Choosing N-representability conditions beyond P, Q and G: 6 electrons in 5 orbitals of formaldehyde oxide with its C–O2 bond stretched to 1.45 Å

Formaldehyde oxide (CH₂O₂, SMILES C=[O+][O-], with its heavy atoms numbered from the left), with its C–O2 bond stretched from 1.25 to 1.45 Å. Bond lengths in Å: O2–O3 1.29; C–H4 1.08. We keep 6 electrons in 5 localized RHF/cc-pVDZ orbitals, and freeze the other 18. Filled in the mean field: 1 = σ(C–H4), 2 = π(C–O2), 3 = σ(C–O2). Empty: 4 = π*(C–O2–O3), 5 = σ*(C–H4).

H = Σ h_pq E_pq + ½ Σ (pq|rs)(E_pq E_rs − δ_qr E_ps), where E_pq = a_p†a_q + b_p†b_q, and a and b annihilate up and down electrons. Our bounds are for this finite model, defined by these rounded integrals, with h_pq = h_qp, (pq|rs) = (qp|rs) = (rs|pq) and all others zero. All energies are in millihartree.
h11 = −2918, h22 = −2938, h33 = −3756, h44 = −2520, h55 = −1978, h13 = −125, h15 = −296, h24 = 128, h35 = 16
(11|11) = 721, (11|22) = 327, (11|33) = 381, (11|44) = 411, (11|55) = 646, (22|22) = 577, (22|33) = 600, (22|44) = 471, (22|55) = 321, (33|33) = 825, (33|44) = 502, (33|55) = 379, (44|44) = 479, (44|55) = 395, (55|55) = 638
(12|12) = 11, (13|13) = 10, (14|14) = 31, (15|15) = 151, (23|23) = 61, (24|24) = 143, (25|25) = 7, (34|34) = 20, (35|35) = 13, (45|45) = 19
(11|13) = 2, (11|15) = 19, (11|24) = 92, (11|35) = 26, (22|13) = 8, (22|15) = 60, (22|24) = −122, (22|35) = −16, (33|13) = 18, (33|15) = 85, (33|24) = −91, (33|35) = −20, (44|13) = 9, (44|15) = 87, (44|24) = −9, (44|35) = −7, (55|13) = −1, (55|15) = −12, (55|24) = 81, (55|35) = 22
(12|14) = 18, (12|23) = 7, (12|25) = 7, (12|34) = 5, (12|45) = 13, (13|15) = 14, (13|24) = 6, (13|35) = 7, (14|23) = 13, (14|25) = 12, (14|34) = 7, (14|45) = 22, (15|24) = 27, (15|35) = −9, (23|25) = 2, (23|34) = −11, (23|45) = 8, (24|35) = 11, (25|34) = 4, (25|45) = 10, (34|45) = 5

How cheaply can we bound the energy E of the lowest singlet to within 0.07? The variational 2-RDM (two-electron reduced density matrix) lower bound, or bootstrap, is a semidefinite program. Its unknowns are the one- and two-body moments (expectation values), and it minimizes ⟨H⟩ under conditions that the true state meets. The moments that it finds, the minimizer, need not be those of any state. They can be taken real, and averaged over spin rotations and the changes of orbitals' signs that leave H unchanged. We start with the sum rules ⟨N⟩ = 6, ⟨E_pq N⟩ = 6⟨E_pq⟩ and ⟨S²⟩ = 0, and with ⟨O†O⟩ ≥ 0 for every O that removes two electrons (the P condition), adds two (Q) or moves one (G). At each step we try further conditions, going on to larger ones, up to a limit, if none gains much. We shortlist them by their results, and from that list keep the cheapest that meets the target, or else the cheapest that gains at least two thirds as much as the best.

For orbital 1, say, α1 = a1†a1, β1 = b1†b1, α1′ = 1 − α1, n1 = E11, m1 = 2 − n1, and z1 and d1 project on zero and double occupation. A configuration lists the number of electrons in each orbital. The upper bound comes from a trial state, here the lowest singlet eigenvector, at −12077.558. Its main configurations, with their weights rounded down, are 22200 94.7%, 20220 3.9%, 02202 0.69%, 21210 0.42%, 11211 0.13%, 02220 0.03%. Numbers are computed in floating point unless they are called proved. Proved bounds are rounded outwards. Unproved energies and gains can be off by 1 in their last digit, as we round them so that they add up. Working uses the printed numbers, an expectation value given without working uses the unrounded moments, and a 0 may be a small number rounded.

Step 1. P, Q and G give −12079.156, which leaves a gap of 1.598. We show a few of the moments, rounded, in units of 10⁻⁵. We mostly pick ones that differ a lot from the trial state's, or that a test below depends on.
moment | meaning | trial state | minimizer
z2 | π(C–O2) empty | 3947 | 4054
m1m2 | holes in σ(C–H4) times holes in π(C–O2) | 280 | 918
m2n4 | holes in π(C–O2) times electrons in π*(C–O2–O3) | 16360 | 16826
n4n5 | electrons in π*(C–O2–O3) times electrons in σ*(C–H4) | 291 | 952
E51² | a pair from σ(C–H4) to σ*(C–H4) | −16986 | −17922
E21E54 | electrons from σ(C–H4) to π(C–O2) and from π*(C–O2–O3) to σ*(C–H4) | −1987 | −2880
E41E52 | electrons from σ(C–H4) to π*(C–O2–O3) and from π(C–O2) to σ*(C–H4) | −2818 | −5041
Against the trial state, the minimizer changes the terms of H that move no electrons by +1.94. Among the others, it saves most on moving a pair from σ(C–H4) to σ*(C–H4) (−1.41), then two electrons from σ(C–H4) and π(C–O2) to π*(C–O2–O3) and σ*(C–H4) (−0.88), then a pair from π(C–O2) to π*(C–O2–O3) (−0.61).

To find the numbered tests, we scan thousands of simple inequalities at the minimizer, and pick a few that it breaks, favouring short ones with a large estimated gain.

(1) X = n4 − m2, the electrons in π(C–O2) and π*(C–O2–O3) less 2, takes integer values, so X² ≥ X.
⟨X⟩ = ⟨n4 − m2⟩ = 8729 − 8648 = 81
⟨X²⟩ = ⟨m2 + n4 + 2 z2 + 2 d4 − 2 m2n4⟩ = 8648 + 8729 + 2(4054) + 2(4108) − 2(16826) = 49
⟨½X(X − 1)⟩ = ½(49) − ½(81) = −16, which is impossible. The trial state gives 38.

Erdahl's T2 condition is ⟨O†O + OO†⟩ ≥ 0 for any sum O of products of a creator followed by two annihilators. The three-body terms cancel.
(2) This tests the amplitude for moving two electrons from σ(C–H4) and π*(C–O2–O3) to π(C–O2) and σ*(C–H4) with the T2 operators u = b2†a2a4, v = b2†a1a5 and w = b1†a2a5, writing (u,v) for ⟨u†v + vu†⟩.
(u,u) = ⟨α2β2′α4 + α2′β2α4′⟩ = ⟨α2′ − α2′β2′ − α2′α4 + β2′α4⟩ = 4324 − 4054 − 4324 + 4089 = 35
(v,v) = ⟨α1β2′α5 + α1′β2α5′⟩ = ⟨α1′ − α1′β2′ − α1′α5 + β2′α5⟩ = 914 − 245 − 885 + 215 = −1, which is already impossible
(w,w) = ⟨β1′α2α5 + β1α2′α5′⟩ = ⟨α2′ − β1′α2′ + β1′α5 − α2′α5⟩ = 4324 − 245 + 878 − 218 = 4739
(u,v) = ⟨a1†a5†a4a2⟩ = −3
(u,w) = ⟨−a5†b2†b1a4⟩ = 729
(v,w) = ⟨−a2†b2†b1a1⟩ = −446
For O = 6u − 4v − w, (O,O) = 36(35) + 16(−1) + 4739 − 48(−3) − 12(729) + 8(−446) = −6189, which is impossible. The trial state gives 494.

T1 is like T2, but for products of three annihilators. Braces limit O to some orbitals. Three sets in braces give the orbitals for each of O's three factors. Doublet or quartet limits O to that spin. We can ask that a few orbitals have a positive reduced density matrix, with only the electron numbers and spins that the other orbitals can complete. Its higher moments are new unknowns, shared with any other condition on those orbitals.
A condition's cost is its number of Lagrange multipliers: one for an equation or inequality, and r(r + 1)/2 for each spin block with r rows, which makes 1000 for P, Q and G. Its least eigenvalue is that of its matrix at the current minimizer, in the moments' units, with a row for each distinct product of operators. Its gain is the rise in the bound when we add it and solve again. A density matrix has a row for each allowed state. Higher moments are chosen to make the least eigenvalue as large as possible, even where kept conditions share them.
To search for good orbitals for a type of condition, we estimate the gains of many choices, solve with up to three of the most promising, and list the best. Other candidates may just take the orbitals of a numbered test. In all we solve with 15 conditions, and list 8.
condition | cost | least eigenvalue | gain
(2) alone | 1 | – | 0.768
(1) for every choice of orbitals | 10 | – | 0.013
density matrix of {1,2} | 15 | −1.2 | 0.010
density matrix of {2,4} | 15 | −1.9 | 0.013
T2 on {1,2} | 39 | −4.7 | 0.010
T1 on {1,5}{2,4}{2,4} | 39 | −202 | 0.749
quartet T2 on {1,2,5} | 45 | −102 | 0.498
T2 on {1,2}†{1,2}{4,5} | 172 | −186 | 0.983
We keep (2) alone, and the gap falls to 0.830.

Step 2.
moment | meaning | trial state | minimizer
z2 | π(C–O2) empty | 3947 | 3925
m1m2 | holes in σ(C–H4) times holes in π(C–O2) | 280 | 971
m1n4 | holes in σ(C–H4) times electrons in π*(C–O2–O3) | 417 | 1111
m2n4 | holes in π(C–O2) times electrons in π*(C–O2–O3) | 16360 | 16619
E41E52 | electrons from σ(C–H4) to π*(C–O2–O3) and from π(C–O2) to σ*(C–H4) | −2818 | −5324

(3) X = α2′ + β2′ − α4 takes integer values, so X(X − 1) ≥ 0.
⟨½X(X − 1)⟩ = ⟨α4 + α2′β2′ − α2′α4 − β2′α4⟩ = 4343 + 3925 − 4258 − 4051 = −41, which is impossible. The trial state gives 38. Mixing in 41/79 ≈ 52% of the trial state would repair it, so alone it can close at most that much of the gap.

(4) This tests the amplitude for moving a pair from σ(C–H4) to π(C–O2) with the T2 operators u = b2†a1a5 and v = b1†a2a5.
(u,u) = ⟨α1β2′α5 + α1′β2α5′⟩ = ⟨α1′ − α1′β2′ − α1′α5 + β2′α5⟩ = 898 − 292 − 828 + 179 = −43, which is already impossible
(v,v) = ⟨β1′α2α5 + β1α2′α5′⟩ = ⟨α2′ − β1′α2′ + β1′α5 − α2′α5⟩ = 4296 − 292 + 827 − 234 = 4597
(u,v) = ⟨−a2†b2†b1a1⟩ = −452
For O = 11u + v, (O,O) = 121(−43) + 4597 + 22(−452) = −10550, which is impossible. The trial state gives 1146.

We solve with 15 conditions, and list 9.
condition | cost | least eigenvalue | gain
(3) alone | 1 | – | 0.046
(4) with any coefficients | 3 | −86 | 0.163
density matrix of {2,4} | 15 | −11 | 0.066
(3) for every choice of orbitals | 20 | – | 0.046
T2 on {1,2} | 39 | −7.0 | 0.004
quartet T2 on {1,2,5} | 45 | −122 | 0.237
(4) for every choice of orbitals | 60 | – | 0.162
density matrices of all pairs | 150 | −11 | 0.077
T1 on {1,2,4,5} | 220 | −179 | 0.497
The last addition has raised the gain of the density matrix of {2,4} from 0.013 to 0.066. We keep T1 on {1,2,4,5}, and the gap falls to 0.333.

Step 3.
moment | meaning | trial state | minimizer
d5 | σ*(C–H4) doubly occupied | 744 | 757
m3 | holes in σ(C–O2) | 33 | 73
m3n5 | holes in σ(C–O2) times electrons in σ*(C–H4) | 44 | 120
n4n5 | electrons in π*(C–O2–O3) times electrons in σ*(C–H4) | 291 | 381
E43² | a pair from σ(C–O2) to π*(C–O2–O3) | −975 | −2028

(5) This tests the amplitude for moving two electrons from σ(C–H4) and π*(C–O2–O3) to π(C–O2) and σ*(C–H4) with the T2 operators u = b5†a1a5, v = b5†a2a4, w = b5†a3a5 and x = b4†a2a5.
(u,u) = ⟨α1α5β5′ + α1′α5′β5⟩ = ⟨α5 − α1′α5 + α1′β5 − α5β5⟩ = 56
(v,v) = ⟨α2α4β5′ + α2′α4′β5⟩ = ⟨α4 − α2′α4 + α2′β5 − α4β5⟩ = 25
(w,w) = ⟨α3α5β5′ + α3′α5′β5⟩ = ⟨α5 − α3′α5 + α3′β5 − α5β5⟩ = 68
(x,x) = ⟨α2β4′α5 + α2′β4α5′⟩ = ⟨α5 + α2′β4 − α2′α5 − β4α5⟩ = 4606
(u,v) = ⟨a1†a5†a4a2⟩ = −33
(u,w) = ⟨a3†a1α5 − a3†a1β5⟩ = −12
(u,x) = ⟨−a2†b5†b4a1⟩ = 479
(v,w) = ⟨a3†a5†a4a2⟩ = −6
(v,x) = ⟨−a5†b5†b4a4⟩ = −169
(w,x) = ⟨−a2†b5†b4a3⟩ = 55
For O = 13u + 8v + 3w − x, (O,O) = 169(56) + 64(25) + 9(68) + 4606 + 208(−33) + 78(−12) − 26(479) + 48(−6) − 16(−169) − 6(55) = −1886, which is impossible. The trial state gives 486. So alone it can close at most 1886/2372 ≈ 80% of the gap.

We solve with 10 conditions, and list 6.
condition | cost | least eigenvalue | gain
(5) alone | 1 | – | 0.044
(5) with any coefficients | 10 | −7.2 | 0.044
T2 on {1,2} | 39 | 11 | 0.000
quartet T2 on {1,2,5} | 45 | −4.5 | 0.015
quartet T1 | 55 | 0 | 0.000
density matrix of {1,2,5} | 91 | −1.6 | 0.096
The last addition has cut the gain of quartet T2 on {1,2,5} from 0.237 to 0.015. We keep the density matrix of {1,2,5}, and the gap falls to 0.237.

Step 4.
moment | meaning | trial state | minimizer
m3 | holes in σ(C–O2) | 33 | 59
m3n4 | holes in σ(C–O2) times electrons in π*(C–O2–O3) | 24 | 59
m3n5 | holes in σ(C–O2) times electrons in σ*(C–H4) | 44 | 94
E42E53 | electrons from π(C–O2) to π*(C–O2–O3) and from σ(C–O2) to σ*(C–H4) | −1558 | −2147
E51E42 | electrons from σ(C–H4) to σ*(C–H4) and from π(C–O2) to π*(C–O2–O3) | −4324 | −4561
Against the trial state, the minimizer changes the terms of H that move no electrons by +0.333. Among the others, it saves most on moving two electrons from π(C–O2) and σ(C–O2) to π*(C–O2–O3) and σ*(C–H4) (−0.142), then two electrons from σ(C–H4) and π(C–O2) to π*(C–O2–O3) and σ*(C–H4) (−0.119), then a pair from σ(C–O2) to π*(C–O2–O3) (−0.105).

We solve with 9 conditions, and list 5.
condition | cost | least eigenvalue | gain
(5) with any coefficients | 10 | −1.2 | 0.001
T2 on {1,2} | 39 | 17 | 0.000
quartet T1 | 55 | 0 | 0.000
density matrix of {1,3,5} | 91 | −1.2 | 0.070
density matrices of all pairs | 150 | 0.04 | 0.000
We keep the density matrix of {1,3,5}, and the gap falls to 0.167.

Step 5.
moment | meaning | trial state | minimizer
m3 | holes in σ(C–O2) | 33 | 48
m1m2 | holes in σ(C–H4) times holes in π(C–O2) | 280 | 240
m2n5 | holes in π(C–O2) times electrons in σ*(C–H4) | 292 | 255
E42E53 | electrons from π(C–O2) to π*(C–O2–O3) and from σ(C–O2) to σ*(C–H4) | −1558 | −1917
E51E42 | electrons from σ(C–H4) to σ*(C–H4) and from π(C–O2) to π*(C–O2–O3) | −4324 | −4482

T2′ extends T2 by letting each of its two squares add its own single annihilators, on any of the same orbitals, to O.
We solve with 16 conditions, and list 7.
condition | cost | least eigenvalue | gain
quartet T2 on {2,4,5} | 45 | −1.4 | 0.001
quartet T1 | 55 | 0 | 0.000
T2′ on {1,2} | 81 | 16 | 0.000
density matrix of {2,4,5} | 91 | −0.18 | 0.010
T1 on {1,2,3,4} | 220 | −4.9 | 0.006
quartet T2 on {1,2,3,4,5}†{1,4,5}{2,4,5} | 465 | −11 | 0.081
density matrix of {1,2,4,5} | 475 | −1.4 | 0.124
We keep the density matrix of {1,2,4,5}, and the gap falls to 0.043.

These five additions cost 878, and meet the target. Leaving out each addition in turn would lose 0.000, 0.000, 0.000, 0.028 and 0.124. So T1 on {1,2,4,5}, the costliest that the target can spare, could now be dropped, which would save 220 and leave a gap of 0.043. For comparison, P, Q and G would leave 0.070 with all of T1 at a cost of 875, or 0.004 with all of T2′ at a cost of 10455.

For the conditions that we kept, the Lagrange multipliers write H as a constant plus terms with nonnegative expectation values (a sum-of-squares certificate, too long to print). Rounding them and the trial state, checking in exact arithmetic and rounding the result outwards proves −12077.601 ≤ E ≤ −12077.557.
Evaluating the certificate in the trial state shows where the remaining gap is, rounded so as to add up: 0.013 in Q, 0.013 in G, 0.005 in the density matrix of {1,3,5} and 0.012 in the density matrix of {1,2,4,5}. The other conditions have under 0.001 each.